8 repelling beads joined by 12 springs

Classical beads a to h move in a plane. Each of the springs ab, ad, bc, bd, bf, cd, ce, ef, eg, eh, fg, gh has the energy r²/2, and each of the 28 pairs of beads adds 1/r, r being their distance. Springs can cross. Enclose the lowest energy E₀.

Bounds are rounded outwards (lower ones down, upper ones up), the best c down, and energies in other dimensions up. Gaps come from the printed bounds.

For any w > 0, 1/r ≥ m(w) − wr²/2 with m = (3/2)w^(1/3), and equality at w = 1/r³. Giving each pair a weight w leaves Σ m(w) plus a quadratic form in the positions, with the matrix Ω = L − L(w), where L is the springs' graph Laplacian and L(w) that of the weights. So Ω ⪰ 0 proves E₀ ≥ Σ m(w).

Equal weights. The degrees are 2, 4, 3, 3, 4, 3, 3, 2, and det(λ − L) = λ(λ − 4)²(λ² − 8λ + 13)(λ³ − 8λ² + 17λ − 8). Its lowest nonzero root, 0.6571, must cover the eigenvalue 8w of L(w), so w = 0.08213 (rounded down) and E₀ ≥ 18.25.

Paths. There are 12, 10, 5, 1 pairs at graph distances D = 1, 2, 3, 4. Try w = c/D³. By Cauchy–Schwarz a pair's r² is at most D times the sum of r² along a shortest path, so it loads each spring there by c/D², shared equally among such paths. The loads, divided by c, are
bf ce: 1 + 4/4 + (5/2)/9 + (1/2)/16 = 2.309
ab eh: 1 + (3/2)/4 + (5/3)/9 + (3/4)/16 = 1.6071
cd fg: 1 + (3/2)/4 + (11/6)/9 + (1/4)/16 = 1.5943
bc ef: 1 + (3/2)/4 + (2/3)/9 + (1/4)/16 = 1.4647
bd eg: 1 + 1/4 + (1/2)/9 = 1.3056
ad gh: 1 + (1/2)/4 + (1/3)/9 + (1/4)/16 = 1.1777
Loads up to 1 keep Ω ⪰ 0, so c ≈ 0.4331. The unrounded c gives m ≈ 1.1349, 0.5674, 0.3783, 0.2837 and E₀ ≥ 21.46. Testing Ω directly allows c = 0.5553, for 23.32.

Free weights. E is convex in the Gram matrix of the beads, so its minimum in 7 dimensions is easy to find, and its unrounded distances give the best w, here rounded down.
pairs | D | r | w | m
ab eh | 1 | 1.201 | 0.577 | 1.2488
ad gh | 1 | 1.045 | 0.876 | 1.4352
bc ef | 1 | 1.111 | 0.728 | 1.3494
bd eg | 1 | 1.039 | 0.892 | 1.4439
bf ce | 1 | 1.433 | 0.34 | 1.0469
cd fg | 1 | 1.183 | 0.604 | 1.2680
ac fh | 2 | 2.020 | 0.121 | 0.7419
af ch | 2 | 2.601 | 0.0568 | 0.5766
be | 2 | 2.011 | 0.122 | 0.7440
bg de | 2 | 2.566 | 0.0592 | 0.5846
cf | 2 | 1.590 | 0.248 | 0.9424
cg df | 2 | 2.346 | 0.0774 | 0.6393
ae bh | 3 | 3.188 | 0.0308 | 0.4702
ag dh | 3 | 3.759 | 0.0188 | 0.3989
dg | 3 | 3.358 | 0.0264 | 0.4466
ah | 4 | 4.378 | 0.0119 | 0.3425
Ω has the diagonal 0.308, 1.251, 0.825, 0.446, 1.251, 0.825, 0.446, 0.308, and exact elimination finds only the positive pivots 0.308, 0.669, 0.761, 0.08, 0.191, 0.01, 0.008. So E₀ ≥ 24.882. Weights of 14 digits (<0.01 s) give 24.893341, and with the best of 150 descents in 2D,
24.893341 ≤ E₀ ≤ 24.893342.

Relative to the upper bound, the gap is 27% with equal weights, 14% with paths, 6.3% with the best c and under 0.0001% with free weights. The relaxed optimum spans 2 dimensions (numerically), with Σx² = 16.6, 1.89 along its principal axes. In 1D the best found is 26.655.